The 6gδ level of FH⁹⁺ at R = 2 bohr

An electron in ℝ³ has H = −½Δ − 9/r_A − 1/r_B in atomic units, with A and B fixed 2 apart. In ξ = (r_A+r_B)/2 and η = (r_B−r_A)/2, 6gδ has axial angular momentum m = 2, one node in ξ and 2 nodes in η. We enclose the 6gδ eigenvalue E.

Bounds are rounded outwards (lower ones down, upper ones up). Gaps and percentages come from the printed numbers, unless stated otherwise.

At R = 0 the level is the 6g state of charge 10, at −25/18. 4dδ, 5fδ and 6gδ never cross, so at large R they end at −81/32 (n = 4 on A), −81/50 (n = 5 on A) and −9/8 (n = 6 on A), 6gδ with parabolic numbers n₁ = 1, n₂ = 2. The united-atom series −25/18 − (10/2079)R² estimates −1.408, without proof.

With E = −(1/2)p², 2r_Ar_B(H−E) splits into
X = −∂(ξ²−1)∂ + 4/(ξ²−1) + p²(ξ²−1) − 20ξ on ξ > 1 and Y = −∂(1−η²)∂ + 4/(1−η²) + p²(1−η²) − 16η on |η| < 1.
Let α be X's second eigenvalue, and β Y's third. Both grow with p, and they cancel at the p of 6gδ. So any p and λ with α ≥ λ ≥ −β prove E ≥ −(1/2)p², and the reverse inequalities prove the reverse.

For a lower bound take p = 1.68 and λ = −22, and put ν = 20/2p = 125/21 and x = 3.36(ξ−1). Expand in Laguerre functions, f = x e^(−x/2) Σ cₖLₖ⁽²⁾(x), whose squared norms go as the binomials C(k+2,2). X is the diagonal 6.72(k+3/2) − ν(ν−1) − 20, plus D†D with D = x d/dx + x/2 − 104/21, minus 6.72/(x+6.72). D†D is a sum of squares that link neighbouring k. The last term is −1 plus more squares, since f²x/(x+6.72) is the minimum of (f−d)² + xd²/6.72 over a second series d with coefficients dₖ. Dropping the squares that reach k ≥ 4 can only lower X + 22. It leaves a diagonal tail ≥ 8.48 and this form, exact in the proof and rounded here:
−18.40c₀² − 35.04c₁² − 29.75c₂² + 17.62c₃² + (3.952c₀ + 3c₁)² + 3(2.952c₁ + 4c₂)² + 6(1.952c₂ + 5c₃)² + (c₀ − d₀)² + 3(c₁ − d₁)² + 6(c₂ − d₂)² + 10(c₃ − d₃)² + 0.4464(d₀ − d₁)² + 1.786(d₁ − d₂)² + 4.464(d₂ − d₃)².
Gaussian elimination, here and below on the exact form, gives the pivots 1.45 (d₀), −2.47 (c₀), 5.13 (d₁), 56.2 (c₁), 11.6 (d₂), 22.6 (c₂), 12.6 (d₃), 23.8 (c₃). Each negative one counts an eigenvalue under λ, and with one negative pivot, α ≥ −22.

On series Σ (2l+1)uₗPₗ⁽²⁾(η) of associated Legendre functions, Y − 22 has the form Σ C(l+2,4)[(2l+1)(l²+l−38)uₗ² + 16(l+3)(uₗ−uₗ₊₁)² + 2.8224(l+3)(l+4)(uₗ−uₗ₊₂)²/(2l+3)]. Dropping the squares that reach l ≥ 8 leaves a tail ≥ 34 and this symmetric 6×6 band matrix:
l | diagonal | to l+1 | to l+2 | pivot
2 | −67.90 | −80 | −12.10 | −67.9
3 | −284.1 | −480 | −65.86 | −190
4 | −42.38 | −1680 | −215.5 | 1102
5 | 3693 | −4480 | −547.1 | 1624
6 | 18416 | −10080 | – | 4319
7 | 44647 | – | – | 12827
With 2 negative pivots, β ≥ 22 and E ≥ −(1/2)(1.68)² ≥ −1.412.

For an upper bound keep every square, but set the coefficients with k ≥ 4 or l ≥ 8 to zero, which can only raise α and β. At p = 1.66, λ = −22.3 and ν = 500/83, X + 22.3 gives
−19.01c₀² − 37.10c₁² − 34.35c₂² + 9.144c₃² + (4.024c₀ + 3c₁)² + 3(3.024c₁ + 4c₂)² + 6(2.024c₂ + 5c₃)² + 10(1.024c₃)² + (c₀ − d₀)² + 3(c₁ − d₁)² + 6(c₂ − d₂)² + 10(c₃ − d₃)² + 0.4518(d₀ − d₁)² + 1.807(d₁ − d₂)² + 4.518(d₂ − d₃)² + 9.036d₃²,
with pivots 1.45 (d₀), −2.50 (c₀), 5.16 (d₁), 56.7 (c₁), 11.6 (d₂), 18.9 (c₂), 21.6 (d₃), −16.6 (c₃), so α < −22.3. Y − 22.3 gives Σ C(l+2,4)[(2l+1)(l²+l−38.3)uₗ² + 16(l+3)(uₗ−uₗ₊₁)² + 2.7556(l+3)(l+4)(uₗ−uₗ₊₂)²/(2l+3)]:
l | diagonal | to l+1 | to l+2 | pivot
2 | −69.69 | −80 | −11.81 | −69.7
3 | −296.2 | −480 | −64.30 | −204
4 | −88.26 | −1680 | −210.4 | 978
5 | 3563 | −4480 | −534.2 | 1180
6 | 19295 | −10080 | – | −351
7 | 66474 | – | – | 494251
With 3 negative pivots, β < 22.3 and E < −1.377.

Keeping N Laguerre and L Legendre terms, and tuning p, gives these bounds on E. The spreads are the distances between the two bounds on α, and on β, at the true p.
N | L | α spread | β spread | lower | upper | gap/(−E) | time
0 | 0 | – | – | −3.65 | none | – | 6 ms
3 | 4 | 1 | 5 | −1.61 | −1.27 | 24% | 9 ms
4 | 6 | 0.07 | 0.1 | −1.3982 | −1.3884 | 0.70% | 8 ms
5 | 8 | 4×10⁻⁸ | 0.0002 | −1.391108 | −1.391097 | 0.00079% | 9 ms
5 | 10 | 4×10⁻⁸ | 9×10⁻⁸ | −1.3910976671 | −1.3910976611 | 4.3×10⁻⁷% | 7 ms
The first row, with no squares, solves 10p + 10/p − 100/p² = 17. With long cuts but one whole group of squares omitted, the bound is −2.62 without 16(1−η) (88% too low), −1.88 without D†D (35% too low), −1.489 without p²(1−η²) (7.0% too low) and −1.412 without the differences of the dₖ (1.5% too low). The estimate −1.408 was 1.2% too low.

Uncertified, the eigenfunctions of X and Y for 6gδ have ⟨ξ⟩ = 2.949, ⟨ξ²⟩ = 10.94, ⟨η⟩ = −0.028 and ⟨η²⟩ = 0.343. So ⟨1/r_A⟩ = (2.949 − 0.028)/(10.94 − 0.343) = 0.276, ⟨1/r_B⟩ = (2.949 + 0.028)/(10.94 − 0.343) = 0.281. Their unrounded values give ⟨−½Δ⟩ = 1.37 and, by the virial theorem, dE/dR = 0.011.

Going through the components of 6g, cuts that reach a gap of 0.01% before rounding give:
level | ξ, η nodes | p | N | L | E
6gσ | 1, 4 | 1.7 | 6 | 10 | [−1.4606, −1.4605]
6gπ | 1, 3 | 1.7 | 5 | 9 | [−1.4247, −1.4245]
6gδ | 1, 2 | 1.7 | 5 | 8 | [−1.3912, −1.3910]
6gφ | 1, 1 | 1.7 | 5 | 7 | [−1.3648, −1.3647]
6gγ | 1, 0 | 1.6 | 4 | 5 | [−1.3442, −1.3440]
This proves 6gσ < 6gπ < 6gδ < 6gφ < 6gγ.